Nine strictly correlated electrons in a harmonic dot

In the continuous plane, nine electrons have the angle-averaged density ρ of oscillator orbitals of unit length, with four internal states. By radial nodes and angular momentum, the occupations are 4 in (0, 0) and 5 in (0, 1). Pairs at distance d repel with w = 1/d. V is the least mean repulsion of any plan, a joint distribution of the 9 positions with density ρ.

Bounds on V and on integrals are rounded outwards (lower ones down, upper ones up), and percentages come from the printed numbers unless stated otherwise. The tangent's constant term is rounded down.

For a closed-form bound, project each position stereographically to a unit vector X in three dimensions, with r = 0.99 on the equator. Then 1/d = cc′/|X − X′| for c² = 1.98/(0.9801 + r²). By its tangent in |X − X′|² near 1.5², 1/|X − X′| is at least 0.7037 + 0.2963 X·X′. The pair sums are squares of Σc and ΣcX less self-terms, and a mean square is at least the squared mean. With ∫ρc ≥ 8.681, ∫ρc² ≤ 8.823 and |∫ρcX| ≥ 0.60, this gives V ≥ ½[0.7037(8.681² − 8.823) + 0.2963(0.60² − 8.823)] ≥ 22.1.

Upper bounds. The mean number N(r) within r is 1, 2, … at r = 0.496, 0.703, 0.870, 1.02, 1.17, 1.34, 1.53, 1.80. Cut ρ into 1800 thin annuli of equal weight, deal them into 200 equally likely configurations, optimize each one's angles and rotate it at random. Placing electrons at N(r) = t, 1 + t, 2 + t, … for 0 < t < 1 gives V ≤ 24.3667, the zigzag t, 2 − t, 2 + t, 4 − t, 4 + t, … gives 24.2793, and annealing the deal gives 24.2577 (6 s).

Lower bounds. Suppose w ≥ g = u(r) + u(r′) + Σ_{l≤L} K_l(r, r′) cos lθ at all radii and mutual angles θ, where each kernel K_l is positive semidefinite. Summed over all pairs and self-pairs, its term is a sum of squared multipole moments, which average at least those of ρ (zero for l > 0). So V ≥ 8∫ρu + ½∬ρρK₀ − ½Σ∫ρK_l(r, r). A semidefinite program finds g in 18 radial splines, and interval arithmetic checks it everywhere, lowering it slightly where needed. Gaps to the best plan are relative to its repulsion:
L | unknowns | V ≥ | gap | time | g at r = r′ = 1.1
0 | 171 | 17.6741 | 27% | 4 s | 0.455
1 | 342 | 22.2085 | 8.4% | 6 s | 0.638 + 0.258 cos θ
2 | 513 | 23.6535 | 2.5% | 7 s | 0.743 + 0.405 cos θ + 0.117 cos 2θ
3 | 684 | 24.1244 | 0.55% | 8 s | 0.808 + 0.502 cos θ + 0.189 cos 2θ + 0.055 cos 3θ
4 | 855 | 24.2291 | 0.12% | 10 s | 0.843 + 0.554 cos θ + 0.230 cos 2θ + 0.085 cos 3θ + 0.021 cos 4θ
6 | 1197 | 24.2364 | 0.088% | 11 s | 0.854 + 0.573 cos θ + 0.245 cos 2θ + 0.097 cos 3θ + 0.029 cos 4θ + 0.005 cos 5θ
8 | 1539 | 24.2369 | 0.086% | 14 s | 0.854 + 0.574 cos θ + 0.245 cos 2θ + 0.097 cos 3θ + 0.030 cos 4θ + 0.005 cos 5θ + 0.001 cos 8θ
Terms of g under 0.0005 in size are left out.

So 24.2369 ≤ V ≤ 24.2577. What follows is uncertified. In the best plan, multipole fluctuations account for 6% of the unrounded gap (l = 0), 15% (l = 1), 5% (l = 2), 6% (l = 3), 4% (l = 4) and 2% (l = 6). The rest is any other l, w − g on the plan's pairs, and discretization.

The bound's derivative approximates the Kantorovich potential v = δV/δρ; a trap −v would balance the repulsion. The last three columns are averages over the best plan, for an electron at r and for the count within r:
r | N(r) | ρ | v − v(2.3) | r² × outward force | distance to nearest neighbour | count's variance
0.22 | 0.19 | 1.3 | 4.50 | 0.03 | 0.90 | 0.16
0.38 | 0.59 | 1.3 | 4.34 | 0.18 | 0.90 | 0.24
0.6 | 1.47 | 1.3 | 3.99 | 0.68 | 0.93 | 0.31
0.76 | 2.33 | 1.2 | 3.64 | 1.36 | 0.93 | 0.68
0.9 | 3.19 | 1.1 | 3.28 | 2.31 | 0.87 | 0.22
1 | 3.85 | 1.1 | 2.99 | 2.95 | 0.89 | 0.45
1.2 | 5.16 | 0.84 | 2.41 | 4.19 | 0.97 | 0.32
1.3 | 5.78 | 0.73 | 2.12 | 4.77 | 0.99 | 0.52
1.5 | 6.87 | 0.51 | 1.58 | 5.79 | 1.1 | 0.27
1.7 | 7.70 | 0.33 | 1.10 | 6.59 | 1.1 | 0.23
2 | 8.47 | 0.14 | 0.486 | 7.25 | 1.3 | 0.39
2.3 | 8.82 | 0.049 | 0 | 7.61 | 1.5 | 0.15

How closely the rounded series for g follow w at r = r′ = 1.1 (rounded and not yet lowered, they can slightly exceed it):
θ | w | L = 1 | L = 2 | L = 4 | L = 8
15° | 3.482 | 0.887 | 1.236 | 1.648 | 1.705
30° | 1.756 | 0.861 | 1.152 | 1.427 | 1.454
45° | 1.188 | 0.820 | 1.029 | 1.154 | 1.159
60° | 0.909 | 0.767 | 0.887 | 0.910 | 0.909
75° | 0.747 | 0.705 | 0.746 | 0.738 | 0.741
90° | 0.643 | 0.638 | 0.626 | 0.634 | 0.640
105° | 0.573 | 0.571 | 0.537 | 0.571 | 0.572
120° | 0.525 | 0.509 | 0.482 | 0.526 | 0.524
150° | 0.471 | 0.415 | 0.451 | 0.468 | 0.468
180° | 0.455 | 0.380 | 0.455 | 0.455 | 0.454

Each program's dual is a relaxed pair distribution. In any plan 9 + 2⟨Σ_{i<j} cos lθ⟩ is a mean square, but these distributions need to keep it nonnegative only for l ≤ L:
l | L = 1 | L = 2 | L = 4 | L = 8 | plan
1 | 0.4 | 0.05 | 0.1 | 0.1 | 0.1
2 | −57 | 1.9 | 0.4 | 0.3 | 0.2
3 | 33 | −46 | 4 | 5 | 5
4 | 62 | 39 | 1.7 | 1.4 | 1.1
5 | −25 | 9 | −13 | 0.4 | 0.4
6 | −28 | 42 | 48 | 36 | 38

Some of the plan's configurations, as radii and angles from the outermost, with their repulsion before rounding:
2.4 at 0°, 1.7 at 162°, 1.4 at 79°, 1.3 at 262°, 1.0 at 320°, 0.91 at 207°, 0.85 at 28°, 0.75 at 126°, 0.16 at 280°: repulsion 24.0
2.5 at 0°, 1.6 at 148°, 1.3 at 72°, 1.3 at 253°, 1.1 at 314°, 0.92 at 197°, 0.84 at 19°, 0.64 at 116°, 0.27 at 274°: repulsion 23.9
1.8 at 0°, 1.7 at 142°, 1.4 at 250°, 1.3 at 71°, 1.0 at 309°, 1.0 at 193°, 0.68 at 21°, 0.65 at 119°, 0.35 at 253°: repulsion 24.5
1.9 at 0°, 1.6 at 135°, 1.5 at 246°, 1.3 at 67°, 1.1 at 306°, 1.0 at 188°, 0.69 at 13°, 0.58 at 115°, 0.42 at 253°: repulsion 24.4
1.7 at 0°, 1.7 at 130°, 1.5 at 245°, 1.2 at 65°, 1.1 at 304°, 1.1 at 185°, 0.61 at 11°, 0.59 at 118°, 0.47 at 245°: repulsion 24.5